Ground-state bootstrap of coupled anharmonic modes

On the whole of ℝ², with ħ = 1, H = ½(p_x² + p_y²) + V and
  V = 2x² + 0.1x⁴ − y² + 0.25y⁴ + 0.1x + 2xy.
Bound the ground energy E₀ on both sides.

Bounds, including derived ones, are rounded outwards (lower ones down, upper ones up). Widths, growth factors and percentages come from the printed numbers, and keep two significant digits.

The partial derivatives of V are
  V_x = 0.4x³ + 4x + 2y + 0.1
  V_y = y³ + 2x − 2y
Stationarity, ⟨[H, O]⟩ = 0, gives
  O = xp_x: ⟨p_x²⟩ = 0.4⟨x⁴⟩ + 4⟨x²⟩ + 2⟨xy⟩ + 0.1⟨x⟩
  O = yp_y: ⟨p_y²⟩ = ⟨y⁴⟩ + 2⟨xy⟩ − 2⟨y²⟩
  O = p_x: 0.4⟨x³⟩ + 4⟨x⟩ + 2⟨y⟩ + 0.1 = 0
  O = p_y: ⟨y³⟩ + 2⟨x⟩ − 2⟨y⟩ = 0
So E₀ = ⟨ε⟩, with ε = 0.3x⁴ + 0.75y⁴ + 4x² + 4xy − 2y² + 0.15x.

Every state has ⟨O†O⟩ ≥ 0, and the ground state also has ⟨O†[H, O]⟩ ≥ 0, as O cannot lower its energy. For O = ∂_x + W, with a polynomial W, these are ⟨P⟩ ≥ 0 and ⟨N⟩ ≥ 0, where
  P = xV_x + W² − W_x, N = ½V_xx − 2WV_x + 0.5|∇W|², and likewise in the other variables.

From below:
  O = ∂_x + 0.1 + 1.9x + 0.8y: P₁ = 0.4x⁴ + 7.61x² + 5.04xy + 0.64y² + 0.48x + 0.16y − 1.89
  O = ∂_y − 0.1 + 0.8x + 0.5y: P₂ = y⁴ + 0.64x² + 2.8xy − 1.75y² − 0.16x − 0.1y − 0.49
  ε − 0.5P₁ − 0.5P₂ = 0.1x⁴ + 0.25y⁴ − 0.125x² + 0.08xy − 1.445y² − 0.01x − 0.03y + 1.19
This equals −1.14 + vᵀGv, where the positive pivots of G's Gaussian elimination show that it is a sum of squares:
  v = (y², x², y, x, 1), G = [0.25, 0, 0, 0, −0.74; 0, 0.1, 0, 0, −0.1; 0, 0, 0.035, 0.04, −0.015; 0, 0, 0.04, 0.075, −0.005; −0.74, −0.1, −0.015, −0.005, 2.33], pivots ≈ 0.25, 0.10, 0.035, 0.029, 0.028
Hence E₀ ≥ −1.14.

From above:
  O = ∂_x + 2.12x + 0.093y: N₃ = −1.696x⁴ − 0.0744x³y − 16.36x² − 9.224xy − 0.372y² − 0.424x − 0.0186y + 4.2515245
  O = ∂_y + 0.093x + 0.817y: N₄ = −0.186xy³ − 1.634y⁴ − 0.372x² − 2.896xy + 4.768y² − 0.661931
  −ε − 0.25N₃ − 0.49N₄ = 0.124x⁴ + 0.0186x³y + 0.09114xy³ + 0.05066y⁴ + 0.27228x² − 0.27496xy − 0.24332y² − 0.044x + 0.00465y − 0.738534935
This equals −1.07 + vᵀGv:
  v = (y², xy, x², y, x, 1), G = [0.05066, 0.04557, −0.0385, 0, 0.0041, −0.123; 0.04557, 0.077, 0.0093, −0.0041, 0.0057, −0.123; −0.0385, 0.0093, 0.124, −0.0057, 0, 0.0761; 0, −0.0041, −0.0057, 0.00268, −0.01448, 0.002325; 0.0041, 0.0057, 0, −0.01448, 0.12008, −0.022; −0.123, −0.123, 0.0761, 0.002325, −0.022, 0.331465065], pivots ≈ 0.051, 0.036, 0.041, 0.0022, 0.028, 0.027
Hence E₀ ≤ 1.07.

Give weight 1 to x and y and weight 2 to each momentum. Both conditions, for all O up to a total weight, and stationarity, for products of two such O, form a semidefinite program in the moments. Its least and greatest ⟨H⟩ bound E₀, and its duals are checked exactly. The width between the bounds is relative to the zero-point energy, E₀ − min V ≈ 2.26.

constraints | free moments | lower | upper | width | seconds
⟨V⟩ with position moments only | 14 | −2.2834 | none | — | 0.02
weight 2, without ⟨O†[H, O]⟩ ≥ 0 | 11 | −1.03 | none | — | 0.02
weight 2 (8 operators) | 17 | −1.03 | 0.58 | 0.71 | 0.04
weight 3 (16 operators) | 35 | −0.13 | 0.54 | 0.30 | 0.1
weight 4 (30 operators) | 52 | −0.0241 | 0.13 | 0.068 | 0.5
weight 5 (50 operators) | 85 | −0.021879 | −0.011 | 0.0048 | 3
weight 6 (80 operators) | 115 | −0.02185269 | −0.0218487 | 1.8×10⁻⁶ | 15
weight 7 (120 operators) | 167 | −0.02185255 | −0.02185254 | 4.4×10⁻⁹ | 88

Trial states give E₀ ≤ 0.042 (Hartree product) and E₀ ≤ −0.02185254 (44 oscillator states a variable). The bootstrap's upper bound passes the first at weight 5.

With constraints left out at weight 5, each bound's distance from the opposite end of the best interval, [−0.02185255, −0.02185254], grows by the factor in brackets:

restriction | lower | upper
momenta appear in no product | −0.17 (×5600) | 0.52 (×50)
no O above weight 2 mixes variables | −0.0244 (×96) | 0.13 (×14)
⟨O†O⟩ only to weight 4 | −0.02203 (×6.7) | 0.047 (×6.3)
no O of weight 5 acts on x | −0.02230 (×17) | 0.11 (×12)
no O of weight 5 acts on y | −0.0237 (×70) | 0.12 (×13)

The same constraints bound other means. The further columns are uncertified.

mean of | certified at weight 5 | a loose optimum at weight 2, without ⟨O†[H, O]⟩ ≥ 0 | Hartree product state
x | [−0.603, −0.509] | −0.023 | −0.69
y | [1.09, 1.30] | 0.0067 | 1.50
x² | [0.6876, 0.6932] | 0.81 | 0.71
y² | [2.364, 2.379] | 2.95 | 2.48
xy | [−1.0301, −1.0209] | −1.27 | −1.04
x⁴ | [1.012, 1.025] | 0.66 | 1.03
p_x² | [1.0613, 1.0639] | 0.96 | 1.10

The variance of y is at least 0.674, so the dipole sum rule makes its polarizability at least 4 × 0.674² ≥ 1.817. A Gaussian with variances 0.23 and 0.21, centred at (−0.7, 1.5), gives E₀ ≤ 0.0637, above the best upper bound by 3.8% of the zero-point energy. The harmonic approximation min V + ½Σω, with min V ≈ −2.283 and ω ≈ 1.90, 2.85, gives 0.092, which is provably too high.